Handy–Bessis bounds for the potential −3/r − 6r − 0.5r² + 2r⁴ (three dimensions, ℓ = 0)

A particle in three dimensions has H = p² + V(r), with V = −3/r − 6r − 0.5r² + 2r⁴ and ħ = 2m = 1. Its angular momentum is ℓ = 0. Bound the lowest level of this sector, E₀.

Bounds, including derived ones, are rounded outwards (lower ones down, upper ones up). Widths and widening factors come from the printed numbers.

The reduced radial function u obeys −u″ + Uu = Eu, with U = V, and vanishes at the origin like r. The lowest state has no node, so μₜ = ∫rᵗ Gu dr, with G = r, are the moments of a positive measure. For a test function Gh, (H − E)Gh = GR with
  R = −h″ − 2r⁻¹h′ + (2r⁴ − 0.5r² − 6r − 3r⁻¹ − E)h.
At E = E₀, ∫GRu dr = 0. Taking h = rᵗ gives
  2μₜ₊₄ − 0.5μₜ₊₂ − 6μₜ₊₁ − Eμₜ − 3μₜ₋₁ − t(t + 1)μₜ₋₂ = 0
With μ₀ = 1, in terms of E, μ₁, μ₋₁, μ₂ and μ₃,
  μ₄ = 0.5E + 3μ₁ + 1.5μ₋₁ + 0.25μ₂
  μ₅ = 1.5 + 0.5Eμ₁ + μ₋₁ + 3μ₂ + 0.25μ₃
  μ₆ = (48 + 2E + 36μ₁ + 6μ₋₁ + μ₂ + 8Eμ₂ + 48μ₃)/16
  μ₇ = (6 + 24E + 240μ₁ + 2Eμ₁ + 76μ₋₁ + 48μ₂ + μ₃ + 8Eμ₃)/16

Their Hankel matrix must be positive, also when weighted by r⁻¹. For instance,
  μ₂μ₄ − μ₃² = 0.5Eμ₂ + 3μ₁μ₂ + 0.25μ₂² + 1.5μ₂μ₋₁ − μ₃² ≥ 0
  μ₃μ₅ − μ₄² = (−4E² − 48Eμ₁ − 4Eμ₂ + 24μ₃ − 24Eμ₋₁ − 144μ₁² − 24μ₁μ₂ + 8Eμ₁μ₃ − 144μ₁μ₋₁ − μ₂² + 48μ₂μ₃ − 12μ₂μ₋₁ + 4μ₃² + 16μ₃μ₋₁ − 36μ₋₁²)/16 ≥ 0
Where that fails, some h has R > 0, which the integral above forbids at E₀. At E = −6.6,
  h = r⁴ − 5r³ + 10r² − 11.4r + 7.3
  h′ = 4r³ − 15r² + 20r − 11.4
  h″ = 12r² − 30r + 20
  R = 2r⁸ − 10r⁷ + 19.5r⁶ − 26.3r⁵ + 46.2r⁴ − 90.3r³ + 125.75r² − 89.04r + 22.38 + 0.9r⁻¹
R is positive for r > 0, with minimum 0.15 at r ≈ 0.764. As h > 0 too, the local energy E + R/h exceeds E, and E₀ > −6.6 (Barta).
At E = −4,
  h = r⁴ − 40r² + 136r − 124
  h′ = 4r³ − 80r + 136
  h″ = 12r² − 80
  R = 2r⁸ − 80.5r⁶ + 266r⁵ − 224r⁴ + 169r³ − 934r² + 1408r − 664 + 100r⁻¹
R is positive for r > 0, with minimum 3.6 at r ≈ 1.47. Here h changes sign at r ≈ 1.70. Kept only where h < 0, so that hR < 0, the test function is a trial state of energy below E, so E₀ < −4.
The table has the best bounds found as more moments are used, each with an exactly checked h. Diagonalization guides the search for E. The interval's width is relative to the first excitation energy in this sector, E₁ − E₀ ≈ 8.27.

moments up to | matrix size | E₀ | width | seconds
r⁴ | 3 | none | — | 0.02
r⁶ | 4 | ≥ −13.6 | — | 0.04
r⁸ | 5 | [−6.2, −4.4] | 0.22 | 0.04
r¹⁰ | 6 | [−5.28, −4.97] | 0.037 | 0.05
r¹² | 7 | [−5.222, −5.154] | 0.0082 | 0.06
r¹⁴ | 8 | [−5.190, −5.175] | 0.0018 | 0.06
r¹⁶ | 9 | [−5.1863, −5.1831] | 3.9×10⁻⁴ | 0.08
r²⁰ | 11 | [−5.18443, −5.184289] | 1.7×10⁻⁵ | 0.1
r²⁴ | 13 | [−5.1843327, −5.1843271] | 6.8×10⁻⁷ | 0.2
r²⁸ | 15 | [−5.18432858, −5.18432836] | 2.7×10⁻⁸ | 0.3

With moments up to r¹⁰: leaving out the matrix weighted by r⁻¹ widens the interval to [−5.33, 4.3], by a factor of 31. Any positive factor may multiply both the measure and the test function, which changes the recursion. With moments up to r¹⁰, and factors scaled to the diagonalized state's size:

factor | E₀ | width
exp(−0.8r) | [−5.41, −5.11] | 0.036
exp(−2r) | [−5.31, −4.96] | 0.042
exp(−5r) | [−5.58, −5.00] | 0.070
exp(−0.4r²) | [−5.26, −5.148] | 0.014
exp(−r²) | [−5.203, −5.09] | 0.014
exp(−3r²) | [−53.0, −4.2] | 5.9

With the factor exp(−0.4r²),
  R = −h″ + (1.6r − 2r⁻¹)h′ + (2r⁴ − 1.14r² − 6r + 2.4 − 3r⁻¹ − E)h
  2μₜ₊₄ − 1.14μₜ₊₂ − 6μₜ₊₁ + [0.8(2t + 3) − E]μₜ − 3μₜ₋₁ − t(t + 1)μₜ₋₂ = 0
At E = −5.28,
  h = r⁶ − 15r⁵ + 90r⁴ − 235r³ + 298r² − 243.4r + 161.9
  h′ = 6r⁵ − 75r⁴ + 360r³ − 705r² + 596r − 243.4
  h″ = 30r⁴ − 300r³ + 1080r² − 1410r + 596
  R = 2r¹⁰ − 30r⁹ + 178.86r⁸ − 458.9r⁷ + 600.68r⁶ − 997.1r⁵ + 2664.28r⁴ − 4263.324r³ + 3423.074r² − 1304.152r + 185.592 + 1.1r⁻¹
R is positive for r > 0, with minimum 0.19 at r ≈ 0.467. Also h > 0, so E₀ > −5.28.
At E = −5.13,
  h = r⁶ − 33r⁴ + 114.5r³ − 158.5r² + 139r − 98.2
  h′ = 6r⁵ − 132r³ + 343.5r² − 317r + 139
  h″ = 30r⁴ − 396r² + 687r − 317
  R = 2r¹⁰ − 67.14r⁸ + 223r⁷ − 262.25r⁶ + 342.47r⁵ − 1204.4r⁴ + 2303.325r³ − 2106.257r² + 959.77r − 205.446 + 16.6r⁻¹
R is positive for r > 0, with minimum 0.12 at r ≈ 0.732. Here h changes sign at r ≈ 2.20, so E₀ < −5.13.

moments up to | E₀ with this factor | width | seconds
r⁴ | none | — | 0.02
r⁶ | [−11.0, −4.3] | 0.81 | 0.02
r⁸ | [−5.53, −4.3] | 0.15 | 0.03
r¹⁰ | [−5.26, −5.148] | 0.014 | 0.04
r¹² | [−5.1878, −5.156] | 0.0038 | 0.06
r¹⁴ | [−5.1874, −5.1831] | 5.2×10⁻⁴ | 0.07
r¹⁶ | [−5.18454, −5.1836] | 1.1×10⁻⁴ | 0.08
r²⁰ | [−5.184338, −5.184313] | 3.0×10⁻⁶ | 0.1
r²⁴ | [−5.18432874, −5.18432806] | 8.2×10⁻⁸ | 0.2

Together, these bounds put E₀ in [−5.18432858, −5.18432836]. E₀ is concave in the coefficient of r² in V, with slope ⟨r²⟩. The same method gives E₀ ≥ −5.3283522 at −0.7 and E₀ ≥ −5.0435329 at −0.3. The chords to E₀ ≤ −5.18432836 at −0.5 put ⟨r²⟩ in [0.703, 0.721], and diagonalization gives 0.712.

Let E* be the lowest level for ℓ = 1. With test functions r² exp(−0.4r²) h,
  R = −h″ + (1.6r − 4r⁻¹)h′ + (2r⁴ − 1.14r² − 6r + 4 − 3r⁻¹ − E)h
  2μₜ₊₄ − 1.14μₜ₊₂ − 6μₜ₊₁ + [0.8(2t + 5) − E]μₜ − 3μₜ₋₁ − t(t + 3)μₜ₋₂ = 0
  μ₄ = −2 + 0.5E + 3μ₁ + 1.5μ₋₁ + 0.57μ₂
  μ₅ = 1.5 − 2.8μ₁ + 0.5Eμ₁ + 2μ₋₁ + 3μ₂ + 0.57μ₃
  μ₆ = (38600 + 2850E + 32100μ₁ + 8550μ₋₁ − 32751μ₂ + 5000Eμ₂ + 30000μ₃)/10000
At E = −1.6,
  h = r⁴ − 4r³ + 6r² − 8r + 8.7
  h′ = 4r³ − 12r² + 12r − 8
  h″ = 12r² − 24r + 12
  R = 2r⁸ − 8r⁷ + 10.86r⁶ − 17.44r⁵ + 46.56r⁴ − 71.48r³ + 74.882r² − 55.8r + 12.72 + 5.9r⁻¹
R is positive for r > 0, with minimum 0.15 at r ≈ 1.05. Also h > 0, so E* > −1.6.
At E = −0.9,
  h = r⁶ − 4r⁵ − 0.4r⁴ + 17.5r³ − 21r² + 21.2r − 28.94
  h′ = 6r⁵ − 20r⁴ − 1.6r³ + 52.5r² − 42r + 21.2
  h″ = 30r⁴ − 80r³ − 4.8r² + 105r − 42
  R = 2r¹⁰ − 8r⁹ − 1.94r⁸ + 33.56r⁷ − 3.044r⁶ − 29.75r⁵ − 185.46r⁴ + 432.782r³ − 305.6084r² + 59.44r + 4.594 + 2.02r⁻¹
R is positive for r > 0, with minimum 0.0068 at r ≈ 0.791. Here h changes sign at r ≈ 2.16, so E* < −0.9.
Moments up to r²⁴ put E* in [−0.98864766, −0.9886462], and E* − E₀ in [4.19568070, 4.19568238].